A particle in a polyomino of 22 squares

· · A · · ·
B C D E F G
H I J K L ·
M N O P · ·
Q R S · · ·
· T U V · ·

A to V are unit squares. Bound the lowest eigenvalue λ of the continuum −∇² in the lettered region, with ψ = 0 on its walls. Which shared edges matter most to the lower bound?

Bounds are rounded outwards (lower ones down, upper ones up). Gaps, losses and percentages come from the printed bounds.

Enlarging the region lowers λ, so the enclosing 6×6 box gives λ ≥ π²(1/36 + 1/36) ≥ 0.5483. Rounding it into a disc of the same area 22 also lowers it (Faber–Krahn), so λ ≥ 2.4048²π/22 ≥ 0.8258. Along a wall-to-wall chord of length ℓ, the kinetic energy is at least π²/ℓ² per unit probability. Summed over the axis-parallel chords through a point, 1/ℓ² is 1/36 + 1/36 = 1/18 in D; 1/36 + 1/25 = 61/900 in C and J; 1/25 + 1/25 = 2/25 in I; 1/36 + 1/16 = 13/144 in B and O; 1/25 + 1/16 = 41/400 in H and N; 1/16 + 1/16 = 1/8 in M; and no less in A, E, F, G, K, L, P, Q, R, S, T, U and V. So λ ≥ π²/18 ≥ 0.5483.

The inscribed 4×3 rectangle BCDEHIJKMNOP gives λ ≤ 25π²/144 ≤ 1.714. A better trial state mixes the normalized ground states of four rectangles, each extended by zero: u₁ on BCDEHIJKMNOP (4×3, level 1.714), u₂ on BCDHIJMNOQRS (3×4, level 1.714), u₃ on BCDEFHIJKL (5×2, level 2.863) and u₄ on CDIJNORSTU (2×5, level 2.863). Where they overlap, (∫uᵢuⱼ, ∫∇uᵢ·∇uⱼ) is (0.794, 0.980) for u₁u₂; (0.753, 1.13) for u₁u₃ and u₂u₄; (0.622, 0.630) for u₁u₄; (0.439, 0.445) for u₂u₃; (0.336, 0.266) for u₃u₄. These are rounded to the safe side, and ψ = 10u₁ + 9u₂ + 2u₃ + 2u₄ has ∫ψ² ≥ 432.52 and ∫|∇ψ|² ≤ 638.766, so λ ≤ 1.477.

Hersch's method gives each shared edge its own number p, and adds p∫ψ² over that edge to the energy on one side and −p∫ψ² on the other, which changes nothing in total. Each square then separates into intervals with these Robin coefficients at their ends (∞ at walls), and λ is at least the lowest square's level. The table gives each interval's two coefficients and its ground state, with rounded constants and coordinates measured within the square, and adds up the exact levels, each rounded down.

square | x ends: ground state | y ends: ground state | level ≥
A | (∞, ∞): sin(πx) | (−2.97, ∞): sinh(2.95(1−y)) | 9.869 − 8.726 = 1.143
B | (∞, −0.82): sin(0.722x) | (−0.78, ∞): sin(0.795(1−y)) | 0.520 + 0.631 = 1.151
C | (0.82, −0.31): sin(0.467x + 0.52) | (−0.67, ∞): sin(0.963(1−y)) | 0.218 + 0.927 = 1.145
D | (0.31, 0.62): cos(0.919x − 0.33) | (−0.61, 2.97): sin(0.551(1−y) + 0.18) | 0.844 + 0.304 = 1.148
E | (−0.62, 0.94): sinh(0.488(1−x) + 0.57) | (−0.49, ∞): sin(1.18(1−y)) | −0.238 + 1.382 = 1.144
F | (−0.94, 2.97): sinh(0.678(1−x) + 0.23) | (−0.39, ∞): sin(1.27(1−y)) | −0.460 + 1.622 = 1.162
G | (−2.97, ∞): sinh(2.95(1−x)) | (∞, ∞): sin(πy) | −8.726 + 9.869 = 1.143
H | (∞, −0.8): sin(0.759x) | (−0.03, 0.78): cos(0.759y + 0.039) | 0.576 + 0.576 = 1.152
I | (0.8, −0.03): cos(0.767x − 0.81) | (0.01, 0.67): cos(0.746y − 0.013) | 0.588 + 0.555 = 1.143
J | (0.03, 0.51): cos(0.684x − 0.044) | (0.15, 0.61): cos(0.820y − 0.18) | 0.468 + 0.672 = 1.140
K | (−0.51, 1.6): sin(0.447(1−x) + 0.27) | (0.54, 0.49): cos(0.973y − 0.51) | 0.200 + 0.946 = 1.146
L | (−1.6, ∞): sinh(1.43(1−x)) | (∞, 0.39): sin(1.79y) | −2.031 + 3.189 = 1.158
M | (∞, −0.76): sin(0.828x) | (0.52, 0.03): cos(0.690y − 0.65) | 0.686 + 0.475 = 1.161
N | (0.76, 0.09): cos(0.841x − 0.73) | (0.53, −0.01): cos(0.661y − 0.68) | 0.707 + 0.436 = 1.143
O | (−0.09, 1.03): cos(0.799x + 0.11) | (0.95, −0.15): cos(0.718y − 0.92) | 0.638 + 0.515 = 1.153
P | (−1.03, ∞): sinh(0.301(1−x)) | (∞, −0.54): sin(1.12y) | −0.091 + 1.259 = 1.168
Q | (∞, −1.05): sinh(0.389x) | (∞, −0.52): sin(1.14y) | −0.152 + 1.309 = 1.157
R | (1.05, 0.18): cos(0.993x − 0.81) | (1.62, −0.53): sin(0.411y + 0.25) | 0.985 + 0.169 = 1.154
S | (−0.18, ∞): sin(1.45(1−x)) | (0.83, −0.95): cosh(0.972y + 1.3) | 2.093 − 0.945 = 1.148
T | (∞, 0.43): sin(1.80x) | (∞, −1.62): sinh(1.45y) | 3.256 − 2.107 = 1.149
U | (−0.43, 2.97): sin(0.818(1−x) + 0.27) | (∞, −0.83): sin(0.702y) | 0.669 + 0.492 = 1.161
V | (−2.97, ∞): sinh(2.95(1−x)) | (∞, ∞): sin(πy) | −8.726 + 9.869 = 1.143

Hence λ ≥ 1.140, set by J. Subdividing tightens this. Each row below uses the optimal p on its grid for the lower bound, and Rayleigh–Ritz with piecewise biquadratic functions for the upper one. Graded parts grow as 1:3:5:… from both ends.

parts per side | numbers p | functions | lower | upper | gap/upper | time
1 | 31 | 63 | 1.148 | 1.227 | 6.4% | 9 ms
2 equal | 150 | 301 | 1.177 | 1.220 | 3.5% | 20 ms
4 equal | 652 | 1305 | 1.196 | 1.216 | 1.6% | 80 ms
8 equal | 2712 | 5425 | 1.2061 | 1.2145 | 0.69% | 0.3 s
8 graded | 2712 | 5425 | 1.2094 | 1.2139 | 0.37% | 0.3 s
16 graded | 11056 | 22113 | 1.2124 | 1.2137 | 0.11% | 1.7 s

The certificate's 1.140 closes 81% of the gap between Faber–Krahn's 0.8258 and the upper bound 1.2137.

The undivided squares give 1.148 with optimal p. Here one edge at a time is held at p = 0, a plain Neumann cut, and the others are re-optimized.

edge | size of its best p | λ ≥ | loss
A–D | 2.97 | 1.057 | 0.091
O–P | 1.03 | 1.061 | 0.087
O–S | 0.95 | 1.070 | 0.078
H–I | 0.80 | 1.073 | 0.075
M–N | 0.77 | 1.073 | 0.075
K–L | 1.61 | 1.084 | 0.064
D–J | 0.61 | 1.088 | 0.060
C–I | 0.67 | 1.088 | 0.060
R–T | 1.62 | 1.092 | 0.056
J–K | 0.51 | 1.102 | 0.046
Q–R | 1.05 | 1.102 | 0.046
N–R | 0.54 | 1.104 | 0.044
K–P | 0.54 | 1.126 | 0.022
D–E | 0.62 | 1.127 | 0.021

No other edge costs more than the last row.